Do 5dπ and 5gπ cross in FH⁹⁺?

An electron in ℝ³ has H = −½Δ − 9/r_A − 1/r_B in atomic units, with A and B fixed R apart. In ξ = (r_A+r_B)/R and η = (r_B−r_A)/R, the level 5dπ has axial angular momentum m = 1, 2 nodes in ξ and one node in η, and 5gπ has m = 1, no node in ξ and 3 nodes in η (the names are those of the united atom). Are their energies E(R) ever equal?

Bounds are rounded outwards (lower ones down, upper ones up). The column "apart by at least" and the percentage come from the printed bounds.

5dπ starts from charge 10's 5d as −2 − (12/175)R². 4pπ and 5dπ never cross, so at large R they end at −81/32 (n = 4 on A) and −81/50 (n = 5 on A), 5dπ with parabolic numbers n₁ = 2, n₂ = 1. There it is about −81/50 − 1/R + 5/(6R²).
5gπ starts from charge 10's 5g as −2 − 0.01766R². 2pπ, 3dπ, 4fπ and 5gπ never cross, so at large R they end at −81/8 (n = 2 on A), −9/2 (n = 3 on A), −81/32 (n = 4 on A) and −81/50 (n = 5 on A), 5gπ with parabolic numbers n₁ = 0, n₂ = 3. There it is about −81/50 − 1/R − 5/(2R²).
These series put 5dπ lower at small R and 5gπ lower at large R.

With E = −2p²/R², 2r_Ar_B(H−E) is the sum of X = −∂(ξ²−1)∂ + 1/(ξ²−1) + p²(ξ²−1) − 10Rξ on ξ > 1 and Y = −∂(1−η²)∂ + 1/(1−η²) + p²(1−η²) − 8Rη on |η| < 1. 5dπ pairs X's third eigenvalue α with Y's second β, and 5gπ the lowest with the fourth. As α + β grows with p and vanishes at the level, a level is above a trial energy exactly when its α + β > 0 there. On Laguerre and Legendre series, X and Y are diagonal plus a sum of squares. Dropping the squares beyond a cut gives exact floors under α and β, and zeroing the coefficients beyond it gives ceilings.
At R = 0.4 and p = 0.4004, 5dπ has α ≤ −6.198 and β ≤ 6.191, so α + β ≤ −0.007; 5gπ has α ≥ −20.127 and β ≥ 20.139, so α + β ≥ 0.012. So 5dπ < −2(0.4004/0.4)² < 5gπ.
At R = 0.6 and p = 0.6005, 5dπ has α ≥ −6.374 and β ≥ 6.379, so α + β ≥ 0.005; 5gπ has α ≤ −20.34 and β ≤ 20.32, so α + β ≤ −0.02. So 5gπ < −2(0.6005/0.6)² < 5dπ.
Hence they cross between 0.4 and 0.6. At 0.6, cuts at N Laguerre and L Legendre terms give:
N | L | 5gπ | 5dπ | apart by at least | time
4 | 5 | [−2.04, −2.00] | [−2.71, −1.98] | overlap | 7 ms
5 | 5 | [−2.04, −2.00] | [−2.43, −2.00] | overlap | 7 ms
6 | 5 | [−2.04, −2.00] | [−2.22, −2.00] | overlap | 7 ms
7 | 5 | [−2.037, −2.004] | [−2.043, −2.002] | overlap | 7 ms
8 | 7 | [−2.00642, −2.00640] | [−2.00248, −2.00246] | 0.00392 | 7 ms

Bisecting [0.4, 0.6], with cuts that enclose each level to 1/30 of their difference before rounding:
R | 5dπ | 5gπ | lower | N, L (each the larger of the two levels')
0.5 | [−2.00481, −2.00480] | [−2.00445, −2.00443] | 5dπ | 9, 7
0.55 | [−2.0039, −2.0038] | [−2.0054, −2.0053] | 5gπ | 8, 7
0.52 | [−2.00450, −2.00449] | [−2.00481, −2.00480] | 5gπ | 9, 7
0.51 | [−2.004661, −2.004659] | [−2.004621, −2.004620] | 5dπ | 9, 8
0.515 | [−2.00459, −2.00457] | [−2.00472, −2.00471] | 5gπ | 9, 8
0.512 | [−2.004629, −2.004628] | [−2.004658, −2.004656] | 5gπ | 10, 8
0.511 | [−2.0046444, −2.0046442] | [−2.0046389, −2.0046388] | 5dπ | 11, 8
A crossing lies in [0.511, 0.512], a range of 0.20%. The product RE falls as R grows, by the virial theorem, so the energy there is between 0.512×(−2.0047)/0.511 ≥ −2.0087 and 0.511×(−2.0046)/0.512 ≤ −2.0006, using long cuts for 5dπ's floor at 0.512 and its ceiling at 0.511.

There, uncertified, 5dπ has kinetic energy 1.997, ⟨ξ⟩ = 5.22 and ⟨η⟩ = −0.04 in its eigenfunctions of X and Y, and 5gπ has 2.014, 8.78 and −0.05, so the slopes differ by 0.017/0.511 ≈ 0.033. Both have m = 1, yet the non-crossing rule fails, because α is a further conserved quantity: about −6.29 for 5dπ and −20.2 for 5gπ.

Since RE falls, on a stretch [x, y] the difference 5dπ − 5gπ is at least (y × 5dπ's floor at y − x × 5gπ's ceiling at x)/y:
on [1.171, 1.2], (1.171×2.024 − 1.2×1.962)/1.2 ≥ 0.0130;
on [1.144, 1.171], (1.144×2.023 − 1.171×1.964)/1.171 ≥ 0.0123;
on [1.119, 1.144], (1.119×2.022 − 1.144×1.966)/1.144 ≥ 0.0118;
on [1.096, 1.119], (1.096×2.021 − 1.119×1.969)/1.119 ≥ 0.0104;
on [1.075, 1.096], (1.075×2.02 − 1.096×1.97)/1.096 ≥ 0.0112;
on [1.055, 1.075], (1.055×2.02 − 1.075×1.972)/1.075 ≥ 0.0104;
on [1.036, 1.055], (1.036×2.019 − 1.055×1.974)/1.055 ≥ 0.00863;
on [0.6, 0.60013], (0.6×2.0064 − 0.60013×2.0025)/0.60013 ≥ 0.00346.
With 109 more such stretches, not shown, that excludes a crossing from 0.6 to 1.2.